The curvature of the energy in N for atoms coupled to cavities on a square pyramid

The bonds ⟨ij⟩ are 1–2, 1–4, 1–5, 2–3, 2–5, 3–4, 3–5, 4–5. N bosonic excitations hop by −Σ t(bᵢ†bⱼ + bⱼ†bᵢ). On sites 1, 2, 3 and 4 a two-level atom holds at most one, at energy δ, and elsewhere a cavity holds any number, at energy 0. With E(N) the lowest eigenvalue, is G = E(N + 1) + E(N − 1) − 2E(N) positive?
  (a) N = 2; t = 1 on 1–2, 1–4, 2–3, 3–4 and 2 elsewhere; δ = −1
  (b) N = 2; t = 3; δ = −8

Bounds are rounded outwards (lower ones down, upper ones up). Percentages come from the rounded numbers as printed.

(a) Take N = 1. Use the symmetric wavefunction ψ of the N positions, labelled by the sites' occupations. A hop from a site with n bosons then carries a factor n. No off-diagonal element is positive, so by Perron–Frobenius some ground state is nonnegative and has every symmetry. Up to the site permutations (1 2 3 4) and (1 3), the amplitudes (with their weights) are ψ₁ on 10000 (4), ψ₂ on 00001 (1). The weight w counts the configurations that share an amplitude, times N!/Π nᵢ!. H is symmetric for the squared norm Σ wψ², and ⟨H⟩ = Σ wψ(Hψ)/Σ wψ². On the amplitudes, H acts as
  (Hψ)₁ = −3ψ₁ − 2ψ₂
  (Hψ)₂ = −8ψ₁
For any positive ψ, the lowest level is a weighted average of the entry-by-entry ratios Hψ/ψ, as the overlap of ψ with that nonnegative ground state shows. So the least ratio is a lower bound (Barta), while ⟨H⟩ is an upper bound. ψ = (13, 18) gives Hψ = (−75, −104), with ratios of about −5.77, −5.78. The least gives E(1) ≥ −52/9 ≥ −5.7778, and ⟨H⟩ = (−3900 − 1872)/(676 + 324) = −5.772.

Take N = 2. The amplitudes (with their weights) are ψ₁ on 11000 (8), ψ₂ on 10100 (4), ψ₃ on 10001 (8), ψ₄ on 00002 (1). Now
  (Hψ)₁ = −2ψ₁ − 2ψ₂ − 4ψ₃
  (Hψ)₂ = −4ψ₁ − 2ψ₂ − 4ψ₃
  (Hψ)₃ = −4ψ₁ − 2ψ₂ − 3ψ₃ − 2ψ₄
  (Hψ)₄ = −16ψ₃
ψ = (16, 19, 24, 37) gives Hψ = (−166, −198, −248, −384), with ratios of about −10.375, −10.42, −10.33, −10.38. The least gives E(2) ≥ −198/19 ≥ −10.4211, and ⟨H⟩ = (−21248 − 15048 − 47616 − 14208)/(2048 + 1444 + 4608 + 1369) ≤ −10.3622.

Take N = 3. The amplitudes (with their weights) are ψ₁ on 11100 (24), ψ₂ on 11001 (24), ψ₃ on 10101 (12), ψ₄ on 10002 (12), ψ₅ on 00003 (1). Now
  (Hψ)₁ = −5ψ₁ − 4ψ₂ − 2ψ₃
  (Hψ)₂ = −4ψ₁ − 2ψ₂ − 2ψ₃ − 4ψ₄
  (Hψ)₃ = −4ψ₁ − 4ψ₂ − 2ψ₃ − 4ψ₄
  (Hψ)₄ = −8ψ₂ − 4ψ₃ − 3ψ₄ − 2ψ₅
  (Hψ)₅ = −24ψ₄
ψ = (5, 7, 8, 12, 21) gives Hψ = (−69, −98, −112, −166, −288), with ratios of about −13.8, −14, −14, −13.83, −13.71. The least gives E(3) ≥ −14, and ⟨H⟩ = (−8280 − 16464 − 10752 − 23904 − 6048)/(600 + 1176 + 768 + 1728 + 441) ≤ −13.8866.

Hence G ≥ −14 − 5.7778 − 2·(−10.3622) = 0.9466 and G ≤ −13.8866 − 5.772 − 2·(−10.4211) = 1.1836, a range of 22% of the uncertified numerical value 1.065. So G > 0, and at any chemical potential μ strictly between −4.5844 and −3.6378, E − μN is lower at N = 2 than at 1 or 3.

(b) Take N = 1. Up to the site permutations (1 2 3 4) and (1 3), the amplitudes (with their weights) are ψ₁ on 10000 (4), ψ₂ on 00001 (1). Now
  (Hψ)₁ = −14ψ₁ − 3ψ₂
  (Hψ)₂ = −12ψ₁
ψ = (27, 20) gives Hψ = (−438, −324), with ratios of about −16.22, −16.2. The least gives E(1) ≥ −146/9 ≥ −16.2223, and ⟨H⟩ = (−47304 − 6480)/(2916 + 400) ≤ −16.2195.

Take N = 2. The amplitudes (with their weights) are ψ₁ on 11000 (8), ψ₂ on 10100 (4), ψ₃ on 10001 (8), ψ₄ on 00002 (1). Now
  (Hψ)₁ = −16ψ₁ − 6ψ₂ − 6ψ₃
  (Hψ)₂ = −12ψ₁ − 16ψ₂ − 6ψ₃
  (Hψ)₃ = −6ψ₁ − 3ψ₂ − 14ψ₃ − 3ψ₄
  (Hψ)₄ = −24ψ₃
ψ = (22, 29, 18, 15) gives Hψ = (−634, −836, −516, −432), with ratios of about −28.82, −28.83, −28.67, −28.8. The least gives E(2) ≥ −836/29 ≥ −28.8276, and ⟨H⟩ = (−111584 − 96976 − 74304 − 6480)/(3872 + 3364 + 2592 + 225) ≤ −28.7818.

Take N = 3. The amplitudes (with their weights) are ψ₁ on 11100 (24), ψ₂ on 11001 (24), ψ₃ on 10101 (12), ψ₄ on 10002 (12), ψ₅ on 00003 (1). Now
  (Hψ)₁ = −30ψ₁ − 6ψ₂ − 3ψ₃
  (Hψ)₂ = −6ψ₁ − 16ψ₂ − 6ψ₃ − 6ψ₄
  (Hψ)₃ = −6ψ₁ − 12ψ₂ − 16ψ₃ − 6ψ₄
  (Hψ)₄ = −12ψ₂ − 6ψ₃ − 14ψ₄ − 3ψ₅
  (Hψ)₅ = −36ψ₄
ψ = (31, 23, 28, 22, 22) gives Hψ = (−1152, −854, −1042, −818, −792), with ratios of about −37.16, −37.13, −37.21, −37.18, −36. The least gives E(3) ≥ −521/14 ≥ −37.2143, and ⟨H⟩ = (−857088 − 471408 − 350112 − 215952 − 17424)/(23064 + 12696 + 9408 + 5808 + 484) ≤ −37.1547.

Hence G ≥ −37.2143 − 16.2223 − 2·(−28.7818) = 4.127 and G ≤ −37.1547 − 16.2195 − 2·(−28.8276) = 4.281, a range of 3.7% of the numerical value 4.190. So G > 0, and at any chemical potential μ strictly between −12.5595 and −8.4325, E − μN is lower at N = 2 than at 1 or 3.